Temple and Schur bounds for Fe₂Mn₂ as a square

Sites 1, 4 are Fe³⁺ (s = 5/2); sites 2, 3 are Mn³⁺ (s = 2). H = Σ J Sᵢ·Sⱼ over 4 bonds (model values, cm⁻¹):
J = 34 on 1–4
J = 20 on 3–4
J = 16 on 1–2
J = 10 on 2–3
Bound E(S), the lowest energy of total spin S, and find the ground state's spin.

Bounds are rounded outwards (lower ones down, upper ones up), and the squared elements w and the terms of Schur's sum are rounded up. Errors and differences come from the printed numbers.

With S(…) summing spins, H is H₀ = 20 S(1,3)·S(2,4) plus V = −4 S₁·S₂ + 14 S₁·S₄ − 10 S₂·S₃. If S(1,3) and S(2,4) have spins a and b, H₀ has Kambe's levels ε = −10 a(a+1) − 10 b(b+1) + 10 S(S+1). Piece by piece,
  −4 S₁·S₂ ≥ −4×(5/2)×2 = −20
  14 S₁·S₄ ≥ −14×(5/2)×(5/2 + 1) = −122.5
  −10 S₂·S₃ ≥ −10×2×2 = −40
So V ≥ −20 − 122.5 − 40 = −182.5.

By Weyl, a sector's nth level is at least its nth ε − 182.5; ρ is this bound for n = 2. Its first Kambe state has ⟨H⟩ = η ≥ E, where each bond of V adds J × projection factors × the dot product of the groups it joins. V's squared elements w to other states follow from 6j symbols, and only nonzero ones are listed. Temple gives E ≥ η − Σw/(ρ − η) if η < ρ. The Schur complement gives E ≥ L if L < ρ and Σ w/(ε − 182.5 − L) ≤ η − L.

S = 0, 5 multiplets: (a, b) = (9/2, 9/2) at ε = −495, (7/2, 7/2) at −315, (5/2, 5/2) at −175, (3/2, 3/2) at −75, …
  η = −495 − 4×(5/9)×(4/9)×(−99/4) + 14×(5/9)×(5/9)×(−99/4) − 10×(4/9)×(4/9)×(−99/4) = −9515/18, between −528.61112 and −528.61111, and ρ = −497.5.
  To (7/2, 7/2) at −315: w = (−4 − 14 + 10)²×125/81 < 98.766
  Temple: E ≥ −528.61112 − 98.766/31.11111 ≥ −531.786.
  Schur: L = −531.515 works, as 98.766/34.015 ≤ 2.90361 ≤ 2.90388.

S = 1, 13 multiplets: (a, b) = (9/2, 9/2) at ε = −475, (7/2, 9/2) at −385, (9/2, 7/2) at −385, (7/2, 7/2) at −295, …
  η = −475 − 4×(5/9)×(4/9)×(−95/4) + 14×(5/9)×(5/9)×(−95/4) − 10×(4/9)×(4/9)×(−95/4), between −507.25309 and −507.25308, and ρ = −567.5.
  To (7/2, 9/2) at −385: w = (−4×4 + 5×14 + 4×10)²×110/6561 < 148.15
  To (9/2, 7/2) at −385: w = (−5×4 − 5×14 − 4×10)²×110/6561 < 283.35
  To (7/2, 7/2) at −295: w = (−4 − 14 + 10)²×9625/6561 < 93.889
  Temple fails, as η ≥ ρ.
  Schur: L = −574.055 works, as 148.15/6.555 + 283.35/6.555 + 93.889/96.555 ≤ 22.60107 + 43.22655 + 0.97239 = 66.80001 ≤ 66.80191.

S = 2, 18 multiplets: (a, b) = (9/2, 9/2) at ε = −435, (7/2, 9/2) at −345, (9/2, 7/2) at −345, (5/2, 9/2) at −275, …
  η = −435 − 4×(5/9)×(4/9)×(−87/4) + 14×(5/9)×(5/9)×(−87/4) − 10×(4/9)×(4/9)×(−87/4) = −25085/54, between −464.53704 and −464.53703, and ρ = −527.5.
  To (7/2, 9/2) at −345: w = (−4×4 + 5×14 + 4×10)²×35/729 < 424.23
  To (9/2, 7/2) at −345: w = (−5×4 − 5×14 − 4×10)²×35/729 < 811.39
  To (7/2, 7/2) at −255: w = (−4 − 14 + 10)²×1925/1458 < 84.5
  Temple fails, as η ≥ ρ.
  Schur: L = −543.341 works, as 424.23/15.841 + 811.39/15.841 + 84.5/105.841 ≤ 26.78051 + 51.22089 + 0.79837 = 78.79977 ≤ 78.80396.

S = 3, 20 multiplets: (a, b) = (9/2, 9/2) at ε = −375, (7/2, 9/2) at −285, (9/2, 7/2) at −285, (5/2, 9/2) at −215, …
  η = −375 − 4×(5/9)×(4/9)×(−75/4) + 14×(5/9)×(5/9)×(−75/4) − 10×(4/9)×(4/9)×(−75/4) = −21625/54, between −400.462963 and −400.462962, and ρ = −467.5.
  To (7/2, 9/2) at −285: w = (−4×4 + 5×14 + 4×10)²×65/729 < 787.847
  To (9/2, 7/2) at −285: w = (−5×4 − 5×14 − 4×10)²×65/729 < 1506.86
  To (7/2, 7/2) at −195: w = (−4 − 14 + 10)²×1625/1458 < 71.3306
  Temple fails, as η ≥ ρ.
  Schur: L = −492.58 works, as 787.847/25.08 + 1506.86/25.08 + 71.3306/115.08 ≤ 31.413358 + 60.082138 + 0.619835 = 92.115331 ≤ 92.117037.

Diagonalization certifies −529.16225 ≤ E(0) ≤ −529.16224. Errors from that upper end, relative to η − E ≈ −528.61111 + 529.16224 = 0.55113, with Schur and Ritz keeping the lowest Kambe states exactly:
  Weyl: ≥ −677.5 (26915%)
  Temple: ≥ −531.786 (476%)
  1 state: ≥ −531.515 (427%), ≤ −528.61111 (100%)
  2 states: ≥ −529.1649 (0.48%), ≤ −529.1592 (0.55%)
  3 states: ≥ −529.16226 (<0.01%), ≤ −529.16223 (<0.01%)
With the true second level, about −350.69, in place of ρ, Temple's formula would give −528.61111 − 98.766/177.92111 ≈ −529.1662, an error of 0.72%.

For other spins Weyl gives E(4) ≥ −477.5 from (9/2, 9/2), E(5) ≥ −377.5 from (9/2, 9/2), E(6) ≥ −257.5 from (9/2, 9/2), and no less for the rest. That leaves S = 0, 1 and 2 open. With every sector diagonalized, E(0) ≤ −529.16224 and any other spin has E ≥ −512.14, so 0 is lowest, by at least 17.02224 cm⁻¹.